Diffusion coefficient of a two-lane exclusion process

Each site of an infinite chain is a rung, with no particle (0), one in the upper (U) or lower (L) lane, or both (2). Strings of adjacent sites change at these rates:
U0 ⇌ 0U: 2 both ways
UL ⇌ 02: 1 both ways
20 ⇌ LU: 1 both ways
2L ⇌ L2: 1/2 both ways
U ⇌ L: 2 both ways
In equilibrium the sites are independent, and 0, U, L, 2 have probabilities 1/9, 2/9, 2/9, 4/9. Particles are conserved, so there is no gap: if nothing else is conserved, hydrodynamics predicts that a wave of small wave number k relaxes at the rate Dk². Bound the Green–Kubo coefficient D.

Bounds are rounded outwards (lower ones down, upper ones up). Percentages come from the printed bounds, and the one after “at least” is rounded down.

The density is 4/3, and the particle number's variance per site is χ = 4/9. By the Varadhan–Spohn formula, Dχ is the infimum of ΣPc(d + δG)². The sum is over the forward moves, of probability P, rate c and particle displacement d, and δG is the change in any weighted count G of local patterns. G = 0 gives Dχ ≤ (2/81)(2) + (4/81) + (4/81) + (8/81)(1/2) = 16/81, so D ≤ 4/9.

Upper bounds. Let N count a pattern, with * for any site. Scaling one count optimally removes b²/A, where b = ΣPc·d·δG and A = ΣPc·δG². For G = N(2U) − N(U2), the flux Pc splits by (d, δG), apart from (0, 0), as (0, −1): 80/729, (0, 1): 80/729, (1, −2): 64/6561, (1, −1): 128/2187, (1, 0): 640/6561, (1, 1): 64/2187, (1, 2): 16/6561. The distinct gains from a pattern of up to 2 sites that contains no 0, alone or less its mirror image:
G | b | A | D ≤
N(UL) | −4/729 | 1652/6561 | 0.4442
N(U2) | 16/729 | 1664/6561 | 0.4402
N(L2) | −4/243 | 1684/6561 | 0.4421
N(LU) − N(UL) | 8/729 | 2216/6561 | 0.4437
N(2U) − N(U2) | −32/729 | 2336/6561 | 0.4323
N(2L) − N(L2) | 8/243 | 80/243 | 0.4371
Together, N(2U) − N(U2), N(LU) − N(UL) and N(2L) − N(L2) have A = [[2336,−1520,−1824], [−1520,2216,1680], [−1824,1680,2160]]/6561 and b = (−32/729, 8/729, 8/243). The weights −A⁻¹b = (51/344, 21/172, −3/43) remove b·A⁻¹b, and give D ≤ 0.4277.

Lower bounds. Take other reversible rates a, of either sign, on the same moves, such that forward minus backward rates in a window equal h(window less its last site) − h(window less its first). Then ΣPa·δG = 0 for every G, and Cauchy–Schwarz gives Dχ ≥ (ΣPad)²/Σ(Pa²/c).
With each rule padded to 2 sites (an odd extra site goes on the right), take a = 1 for U0→0U, 1 for UL→02, 1 for 20→LU, 1 for 2L→L2, and otherwise 0. Then h = [U] + [2], where brackets test a pattern. So Dχ ≥ (2/9)²/(25/81), and D ≥ 9/25.
With each rule padded to 3 sites (an odd extra site goes on the right), take a = 6 for U00→0U0, 6 for U0U→0UU, 6 for U0L→0UL, 6 for U02→0U2, 4 for UL0→020, 4 for ULU→02U, 4 for ULL→02L, 4 for UL2→022, 4 for 200→LU0, 4 for 20U→LUU, 4 for 20L→LUL, 4 for 202→LU2, 2 for 2L0→L20, 2 for 2LU→L2U, 2 for 2LL→L2L, 2 for 2L2→L22, 1 for 0UU→0LU, 1 for 0UL→0LL, 2 for 0U2→0L2, −1 for UU0→UL0, 1 for UU2→UL2, −1 for LU0→LL0, 1 for LU2→LL2, −2 for 2U0→2L0, −1 for 2UU→2LU, −1 for 2UL→2LL, and otherwise 0. Then h = 6[U*] − [UU] − [UL] − 2[U2] + [LU] + [LL] + 2[L2] + 4[2*]. So Dχ ≥ (20/27)²/(236/81), and D ≥ 25/59.

Optimizing over all patterns, or all such rates, within a window:
sites | independent choices of a | D ≥ | D ≤ | seconds
2 | 1 | 0.3600 | 0.42765 | <0.01
3 | 3 | 0.4239 | 0.42709 | 0.1
4 | 15 | 0.4252 | 0.42706 | 0.7
5 | 59 | 0.42691 | – | 1

So 0.42691 ≤ D ≤ 0.42706, a width of 0.035% of the upper bound. The uncorrelated estimate G = 0 is too high by at least 4.0%. With the same rates at other densities (a on 4 sites, G on 3):
density | bound from G = 0 | D ≥ | D ≤
4/11 | 0.8265 | 0.8032 | 0.8069
4/5 | 0.6400 | 0.6106 | 0.6144
12/7 | 0.3266 | 0.3186 | 0.3193
36/19 | 0.2771 | 0.2743 | 0.2745